An electron in a layer with image forces and an electric field: Temple and Lehmann bounds

In effective atomic units, H = −½ d²/dz² + 0.25/z + 0.25z acts in the 1D continuum region 0 < z < 3, with ψ = 0 on both walls. The 1/z term is the repulsion from an image charge. The electric force is 0.25, towards the left wall. Enclose E, the lowest level.

Bounds, including intermediate ones, are rounded outwards (lower ones down, upper ones up). Gaps and percentages come from the printed numbers.

If E < ρ ≤ E₂, the second level, then (H − E)(H − ρ) ≥ 0. That gives Temple's E ≥ ⟨H⟩ − variance/(ρ − ⟨H⟩) whenever ⟨H⟩ < ρ. Since 0.25/z + 0.25z ≥ 0.5, and the second level without it is at least 2.193, E₂ ≥ 2.693. Rounding down, take ρ = 2.6.

Put z = 3x and write ψ = f(x). On 0 < x < 1,
  Hf = [−2x f″ + (3 + 27x²)f]/(36x).
The measure is dx, and f needs f(0) = 0 and f(1) = 0. The first three basis functions are
  f₁ = x − x²,  Hf₁ = 7/36 − (1/12)x + (3/4)x² − (3/4)x³
  f₂ = x² − x³,  Hf₂ = −1/9 + (5/12)x − (1/12)x² + (3/4)x³ − (3/4)x⁴
  f₃ = x³ − x⁴,  Hf₃ = −(1/3)x + (3/4)x² − (1/12)x³ + (3/4)x⁴ − (3/4)x⁵
i, j | ⟨fᵢ, fⱼ⟩ | ⟨fᵢ, Hfⱼ⟩ | ⟨Hfᵢ, Hfⱼ⟩
1, 1 | 1/30 | 41/1080 | 2147/45360
1, 2 | 1/60 | 29/1512 | 8509/362880
2, 2 | 1/105 | 401/30240 | 313/12096
1, 3 | 1/105 | 23/2016 | 1061/60480
2, 3 | 1/168 | 47/5040 | 911/40320
3, 3 | 1/252 | 37/5040 | 7781/332640

Alone, f₁ has ⟨H⟩ = 41/36 ≈ 1.13889 and variance 0.1229. Subtracting 0.1229/1.461 ≈ 0.08412 gives E ≥ 1.0547.
The 2×2 secular equation 1008ε² − 4172ε + 3443 = 0 has roots 1.1384 and 3.0006 (rounded up), so E ≤ 1.1384. Lehmann's vector, which maximizes the Temple bound, is near
  f = 3f₁ + f₂ = 3x − 2x² − x³,
  Hf = 17/36 + (1/6)x + (13/6)x² − (3/2)x³ − (3/4)x⁴,
with ⟨H⟩ = 14213/12384 ≈ 1.1477 and variance 0.1298. Subtracting 0.1298/1.452 ≈ 0.0894 gives E ≥ 1.0583.
The 3×3 secular equation 6912ε³ − 72960ε² + 206688ε − 150031 = 0 has roots 1.1251, 3.0004 and 6.4301 (rounded up), so E ≤ 1.1251. Lehmann's vector is near
  f = 5f₁ + 9f₂ − 8f₃ = 5x + 4x² − 17x³ + 8x⁴,
  Hf = −1/36 + 6x − 3x² + (11/3)x³ − (51/4)x⁴ + 6x⁵,
with ⟨H⟩ = 59381/52608 ≈ 1.12874 and variance 0.007615. Subtracting 0.007615/1.471 ≈ 0.00518 gives E ≥ 1.12356.

More polynomials close the gap, which is given relative to Δ = E₂ − E ≈ 1.70:
functions | Ritz upper | Temple with Ritz's vector | Lehmann lower | gap/Δ | seconds
1 | 1.139 | 1.054 | 1.054 | 0.050 | 0.001
2 | 1.139 | 1.050 | 1.058 | 0.048 | 0.003
3 | 1.1251 | 1.1190 | 1.1235 | 9.4e-4 | 0.003
4 | 1.12460 | 1.12387 | 1.12427 | 1.9e-4 | 0.005
6 | 1.12457208 | 1.12457181 | 1.12457197 | 6.5e-8 | 0.007

The lower bound that each floor gives, with three functions (the last is min Hψ/ψ for a polynomial with one node):
floor | ρ | Lehmann
potential's minimum | 2.693 | 1.12388
local energy | 2.82 | 1.12426
At ρ = 2.6, raising the lower bound from 1.1235 to 1.12457197 closes 67% of the 3-function gap.

The lowest level of H + gz is concave in g, with slope ⟨z⟩. Local-energy bounds put it above 1.139315 at g = 0.01, above 1.109795 at g = −0.01 and below 1.124573 at g = 0. The two chords give 1.4742 ≤ ⟨z⟩ ≤ 1.4778.